Temple and Schur bounds for Fe₃ as a sulfide-bridged linear trimer

Sites 1, 3 are Fe²⁺ (s = 2); site 2 is Fe³⁺ (s = 5/2). H = Σ J Sᵢ·Sⱼ over 3 bonds (model values, cm⁻¹):
J = 200 on 2–3
J = 150 on 1–2
J = 50 on 1–3
Bound E(S), the lowest energy of total spin S, and find the ground state's spin.

Bounds are rounded outwards (lower ones down, upper ones up), and the squared elements w and the terms of Schur's sum are rounded up. Errors and differences come from the printed numbers.

With S(…) summing spins, H is H₀ = 50 S₁·S₃ + 150 S(1,3)·S₂ plus V = 50 S₂·S₃. If S(1,3) has spin a, H₀ has Kambe's levels ε = −50 a(a+1) + 75 S(S+1) − 956.25. Also 50 S₂·S₃ ≥ −50×2×(5/2 + 1) = −350.

By Weyl, a sector's nth level is at least its nth ε − 350; ρ is this bound for n = 2. Its first Kambe state has ⟨H⟩ = η ≥ E, where each bond of V adds J × projection factors × the dot product of the groups it joins. V's squared elements w to other states follow from 6j symbols, and only nonzero ones are listed. Temple gives E ≥ η − Σw/(ρ − η) if η < ρ. The Schur complement gives E ≥ L if L < ρ and Σ w/(ε − 350 − L) ≤ η − L.

S = 3/2, 4 multiplets: a = 4 at ε = −1675, 3 at −1275, 2 at −975, 1 at −775.
  η = −1675 + 50×(1/2)×(−25/2) = −1987.5, and ρ = −1625.
  To a = 3 at −1275: w = 50²×135/112 < 3014
  Temple: E ≥ −1987.5 − 3014/362.5 ≥ −1995.82.
  Schur: L = −1995.64 works, as 3014/370.64 ≤ 8.132 ≤ 8.14.

S = 1/2, 2 multiplets: a = 3 at ε = −1500, 2 at −1200.
  η = −1500 + 50×(1/2)×(−10) = −1750, and ρ = −1550.
  To a = 2 at −1200: w = 50²×1 = 2500
  Temple: E ≥ −1750 − 2500/200 ≥ −1762.50.
  Schur: L = −1761.81 works, as 2500/211.81 ≤ 11.804 ≤ 11.81.

Diagonalization certifies −1993.5809 ≤ E(3/2) ≤ −1993.5808. Errors from that upper end, relative to η − E ≈ −1987.5 + 1993.5808 = 6.0808, with Schur and Ritz keeping the lowest Kambe states exactly:
  Weyl: ≥ −2025 (517%)
  Temple: ≥ −1995.82 (37%)
  1 state: ≥ −1995.64 (34%), ≤ −1987.5 (100%)
  2 states: ≥ −1993.620 (0.64%), ≤ −1993.45 (2.2%)
  3 states: ≥ −1993.5814 (<0.01%), ≤ −1993.5790 (0.030%)
Second-order perturbation theory, −1987.5 − 3014/400 ≈ −1995.04, is too low by 24% of η − E.

For other spins Weyl gives E(5/2) ≥ −1650 from a = 4, E(7/2) ≥ −1125 from a = 4, E(9/2) ≥ −450 from a = 4, and no less for the rest. So S = 3/2 is lowest, by between −1761.81 + 1993.5808 = 231.7708 and −1750 + 1993.5809 = 243.5809 cm⁻¹.